A stack of five layers of electrons

Fermions with the Coulomb interaction fill parallel planes, each with density 1/(πr_s²) and a neutralizing background in that plane, with no tunnelling. In Hartree units, we bound the ground-state energy per particle, ε, for d = 8, 20 and 50.

Layer | Height z | Charge | r_s | Flavours | Principal masses
1 | 0 | −1 | 20 | 2 | 1, 4
2 | d | −1 | 30 | 4 | 1
3 | 2d | −1 | 30 | 2 | 1
4 | 3d | −1 | 20 | 2 | 1, 9
5 | 4d | −1 | 20 | 6 | 1, 2

Bounds on ε are rounded outwards (lower ones down, upper ones up). Gaps and the trial's gain come from the printed numbers.

A layer with ν flavours has kinetic energy at least t = 1/(ν m r_s²), and its Fermi sea has the exchange energy −8/(3π√ν r_s), with m the masses' geometric mean and exchange reduced by the ellipse. From above, each layer is independently a sea, a polarized sea or a crystal (a polarized determinant of Gaussians on a triangular lattice). Let x be its share of the particles.

Layer | Share x | t | Exchange | Best state | Kinetic | Potential
1 | 9/35 | 0.000625 | −0.0291 | crystal | 0.00433 | −0.05139
2 | 4/35 | 0.000278 | −0.0141 | crystal | 0.00308 | −0.03426
3 | 4/35 | 0.000556 | −0.0200 | crystal | 0.00308 | −0.03426
4 | 9/35 | 0.000417 | −0.0279 | crystal | 0.00385 | −0.05139
5 | 9/35 | 0.000295 | −0.0172 | crystal | 0.00444 | −0.05065
So Σxt = 0.00044 and ε ≤ −0.0433.

From below (Onsager, Lieb–Narnhofer), smear each charge of layer i, and its background, over a ball of radius Rᵢ, and let zᵢⱼ be the layers' distances. By Newton's theorem that can only lower repulsion. The smeared energy is positive, once the self-energies 3x/(5R) are added. A sheet's potential is −2πn|z|, so unsmearing the backgrounds costs xᵢ⟨|zᵢⱼ + h − h′| − zᵢⱼ⟩/r_s,j² for each ordered pair of layers, h and h′ being heights in their balls. Within a layer that's 18xR/(35r_s²). For hollow shells 3/5 and 18/35 become 1/2 and 2/3.

d = 8 | 1 | 2 | 3 | 4 | 5
R | 17.5 | 16.1 | 15.2 | 14.7 | 15.8
R/r_s | 0.88 | 0.54 | 0.51 | 0.74 | 0.79
self-energy | 0.00882 | 0.00426 | 0.00451 | 0.01050 | 0.00976
own background | 0.00579 | 0.00105 | 0.00099 | 0.00486 | 0.00522
The overlap 4–5 (14.7 + 15.8 > 8) costs 0.00288, 1–2 (17.5 + 16.1 > 8) costs 0.00162, 3–4 (15.2 + 14.7 > 8) costs 0.00122, 2–3 (16.1 + 15.2 > 8) costs 0.00061 and 1–3 (17.5 + 15.2 > 16) costs 0.00027. The remaining overlaps 1–4, 1–5, 2–4, 2–5 and 3–5 together cost 0.00042. So ε ≥ 0.00044 − 0.03785 − 0.01791 − 0.00702, which certifies −0.0624.

d = 20 | 1 | 2 | 3 | 4 | 5
R | 20.2 | 22.2 | 22.4 | 18.5 | 19.4
R/r_s | 1.0 | 0.74 | 0.75 | 0.93 | 0.97
self-energy | 0.00764 | 0.00309 | 0.00306 | 0.00834 | 0.00795
own background | 0.00668 | 0.00145 | 0.00146 | 0.00612 | 0.00641
The overlap 4–5 (18.5 + 19.4 > 20) costs 0.00049, 1–2 (20.2 + 22.2 > 20) costs 0.00040, 3–4 (22.4 + 18.5 > 20) costs 0.00034 and 2–3 (22.2 + 22.4 > 20) costs 0.00023. The remaining overlaps 1–3, 2–4 and 3–5 together cost less than 0.00001. So ε ≥ 0.00044 − 0.03008 − 0.02212 − 0.00147, which certifies −0.0533.

d = 50 | 1 | 2 | 3 | 4 | 5
R | 22 | 32 | 32 | 22 | 22
R/r_s | 1.1 | 1.1 | 1.1 | 1.1 | 1.1
self-energy | 0.00701 | 0.00214 | 0.00214 | 0.00701 | 0.00701
own background | 0.00727 | 0.00209 | 0.00209 | 0.00727 | 0.00727
The overlaps 1–2, 2–3 and 3–4 together cost less than 0.00001. So ε ≥ 0.00044 − 0.02531 − 0.02599 − 0.00001, which certifies −0.0509.

ε ≥ | d = 8 | d = 20 | d = 50
equal shells | −0.0655 (R = 12.6) | −0.0556 (R = 15.8) | −0.0536 (R = 18.5)
unequal shells | −0.0653 | −0.0555 | −0.0529
unequal balls | −0.0624 | −0.0533 | −0.0509
best gap/0.0437, the trial's gain over Σxt | 44% | 23% | 17%